48 electrons with spin and two valleys in a two-dimensional parabolic dot

N = 48 electrons with spin and two valleys have H = Σ½(pᵢ² + rᵢ²) + ΣV(rᵢⱼ) on ℝ², in oscillator units, with V = 2/r for each of 1128 pair distances r. E is the ground-state energy.

Bounds are rounded outwards (lower ones down, upper ones up), and the constants in the Onsager bound in the safe direction. Gaps come from the printed numbers.

Filling shells gives 4 × 1 + 8 × 2 + 12 × 3 + 16 × 4 + 8 × 5 = 160 for V = 0, of which 159 is internal. Keeping fractions x of the internal kinetic energy and y of the trap leaves 159√(xy).

Tangent: convexity in r² gives 1/r ≥ 3/(2 × 4.75) − r²/(2 × 4.75³). Over 1128 pairs that uses 48 × 2/4.75³ = 0.89576 of the trap, so E ≥ 1 + 159√0.10424 + 3384/4.75, at least 764.75.

Pairs: give them 0.7 of the kinetic energy and 0.97 of the trap, as 1.4p²/48 + 0.97r²/96 + 2/r each. Its levels are certified to be at least 0.6782 if even and 0.6796 if odd, and the Young diagram [4¹²] allows the most even pairs, (1128 − 192)/2 = 468. So E ≥ 1 + 159√(0.3 × 0.03) + 468 × 0.6782 + 660 × 0.6796 ≥ 782.01. Giving them everything, as Hall and Post do, yields 781.88.

Onsager: centre a countercharge 48 on the centre of mass, ρ = 0, with surface density ∝ √(6.25² − ρ²). In the plane its potential is at least 36π(1 − ρ²/78.125)/6.25, and its self-energy is 691.2π/6.25. Spreading each electron on a sphere of radius 6.25/√144 costs at most √144/6.25. As field energy is positive, ΣV + 0.92650 × ½Σρᵢ² ≥ 2 × (521.152 − 92.160) up to rounding, so E ≥ 1 + 159√0.07350 + 857.984, at least 902.09.

From above, average the C(20, 8) determinants of least quanta at internal frequency Ω. By relative quanta q, with 1/r in units of √(πΩ/2):
q | pairs | ⟨1/r⟩ | product
0 | 90243/608 | 1 | 148.426
1 | 22665/76 | 1/2 | 149.112
2 | 26433/152 | 1/2 | 86.951
3 | 17985/76 | 3/8 | 88.742
4 | 31725/304 | 3/8 | 39.134
5 | 8295/76 | 5/16 | 34.108
6 | 5229/152 | 5/16 | 10.750
7 | 1575/76 | 35/128 | 5.667
8 | 1323/608 | 35/128 | 0.595
The sum is 563.485, so the energy is 1 + 79.5(Ω + 1/Ω) + 1412.447√Ω, and Ω = 0.23 gives E ≤ 1042.33.

Relative to the shift 1042.33 − 160, the gaps are 31% for the tangent, 30% for pairs and 16% for Onsager, so 902.09 ≤ E ≤ 1042.33.

For other N:
N | free | tangent point | tangent bound | radius | Onsager | Ω | upper
24 | 56 | 3.8 | 238.35 | 5 | 262.23 | 0.25 | 322.91
47 | 155 | 4.7 | 738.36 | 6.2 | 869.29 | 0.23 | 1005.98
49 | 165 | 4.75 | 791.71 | 6.3 | 935.33 | 0.22 | 1079.11
96 | 448 | 5.9 | 2433.73 | 7.8 | 3020.58 | 0.2 | 3339.54